Seven quantum particles joined as a network of 9 bonds: bounds from springs

Seven distinguishable particles of mass 1 move in the one-dimensional continuum at zero total momentum. They are bonded along 12, 15, 16, 17, 23, 24, 25, 34, 45, and H = Σpᵢ²/2mᵢ + Σ_bonds v(r), with ħ = 1. Bound the ground-state energy E for v = ln r and v = r.

Bounds are rounded outwards (lower ones down, upper ones up), and the constants in their formulas in the safe direction. Percentages come from the printed numbers.

If the kinetic energy is at least Σap², with each p conjugate to its bond, then E is at least the sum of the lowest levels e(a) of ap² + v. The naive split divides each particle's 1/2m equally among its bonds. Any springs kr²/2 on the bonds give a split that wastes nothing: if their ground state has ⟨r²⟩ = (1/2)D on a bond, then a = kD²/2 and p = Σₗ⟨rₗ·r⟩pₗ/⟨r²⟩ (optimized Hall–Post). In the tables D, a and e are rounded down in turn, and sums count each bond of a row. For k = 1 the normal modes' z = ω² solve (z − 1)(z⁵ − 17z⁴ + 108z³ − 312z² + 389z − 147) = 0, and are 0.643, 1, 2.29, 3.84, 4.71, 5.51, so Σω = ΣD ≈ 9.79.
bonds | naive a | D | a
12 | 1/8 + 1/8 = 1/4 | 1.008112 | 0.508144
15 | 1/8 + 1/6 = 7/24 | 1.035879 | 0.536522
16, 17 | 1/8 + 1/2 = 5/8 | 1.303769 | 0.849906
23 | 1/8 + 1/4 = 3/8 | 1.073739 | 0.576457
24 | 1/8 + 1/6 = 7/24 | 0.962683 | 0.463379
25 | 1/8 + 1/6 = 7/24 | 0.964491 | 0.465121
34 | 1/4 + 1/6 = 5/12 | 1.099697 | 0.604666
45 | 1/6 + 1/6 = 1/3 | 1.042009 | 0.542891

For v = ln r, scaling gives e(a) ≥ −0.529838 + (ln a)/2. The best springs obey k ∝ 1/D, solved by iteration (0.06 s) and rounded.
bond | naive e | e at k = 1 | tuned k | D | a | e
12 | −1.2230 | −0.8684 | 0.93 | 1.05979 | 0.52226 | −0.8547
15 | −1.1460 | −0.8412 | 0.9 | 1.09469 | 0.53925 | −0.8387
16 (×2) | −0.7649 | −0.6112 | 0.59 | 1.67659 | 0.82923 | −0.6235
23 | −1.0203 | −0.8053 | 0.86 | 1.14911 | 0.56779 | −0.8129
24 | −1.1460 | −0.9145 | 0.99 | 0.99289 | 0.48798 | −0.8886
25 | −1.1460 | −0.9126 | 1 | 0.98586 | 0.48595 | −0.8907
34 | −0.9676 | −0.7814 | 0.83 | 1.18629 | 0.58402 | −0.7988
45 | −1.0792 | −0.8353 | 0.91 | 1.08271 | 0.53337 | −0.8442
Summing over bonds gives E ≥ −9.2579 (naive), −7.1811 (k = 1) and −7.1756 (tuned k). Parabolas α + 4.11 kr²/2 that touch v lie above it, so envelope theory gives Σα + (1/2)Σω ≤ −10.0230 + 4.4381 × √4.11, and E ≤ −1.0255. A Gaussian with variances sD has ⟨H⟩ ≤ 1.1096/s + 4.5 ln s − 4.9416, so E ≤ −6.7419 at s = 0.247. Write it as exp(−ρ²/4s). Any function of this hyperradius ρ sees at most −0.73974∇² + 9 ln ρ − 12.213 in 6 dimensions, the operator that reproduces those terms, so E ≤ −6.8577.
Thus −7.1756 ≤ E ≤ −6.8577. Relative to ⟨T⟩ = 4.5, the three splits fall short by 53%, 7.2% and 7.1%, and the envelope misses by 130%. Tuning the springs closes 2% of the gap left at k = 1.

For v = r, scaling gives e(a) ≥ 1.01879 a^(1/3). The best springs obey k ∝ 1/√D, solved by iteration (0.06 s) and rounded.
bond | naive e | e at k = 1 | tuned k | D | a | e
12 | 0.6417 | 0.812980 | 0.97 | 1.028109 | 0.512648 | 0.815375
15 | 0.6756 | 0.827841 | 0.96 | 1.058316 | 0.537615 | 0.828403
16 (×2) | 0.8710 | 0.965031 | 0.83 | 1.425287 | 0.843048 | 0.962429
23 | 0.7346 | 0.847891 | 0.94 | 1.103297 | 0.572114 | 0.845756
24 | 0.6756 | 0.788370 | 1 | 0.974143 | 0.474477 | 0.794614
25 | 0.6756 | 0.789356 | 1 | 0.973189 | 0.473548 | 0.794095
34 | 0.7609 | 0.861502 | 0.93 | 1.132994 | 0.596909 | 0.857802
45 | 0.7063 | 0.831104 | 0.96 | 1.058728 | 0.538034 | 0.828618
Summing over bonds gives E ≥ 6.6123 (naive), 7.689106 (k = 1) and 7.689521 (tuned k). Parabolas α + 1.61 kr²/2 that touch v lie above it, so envelope theory gives Σα + (1/2)Σω ≤ 3.0010 + 4.7169 × √1.61, and E ≤ 8.9861. A Gaussian with variances sD has ⟨H⟩ ≤ 1.1793/s + 7.6180 √s, so E ≤ 7.7305 at s = 0.458. Functions of its hyperradius see at most −0.78620∇² + 3.2418 ρ in 6 dimensions, so E ≤ 7.7176.
Thus 7.689521 ≤ E ≤ 7.7176. Relative to the best upper bound, the three splits fall short by 14%, 0.37% and 0.36%, and the envelope misses by 16%. Tuning the springs closes 1% of the gap left at k = 1.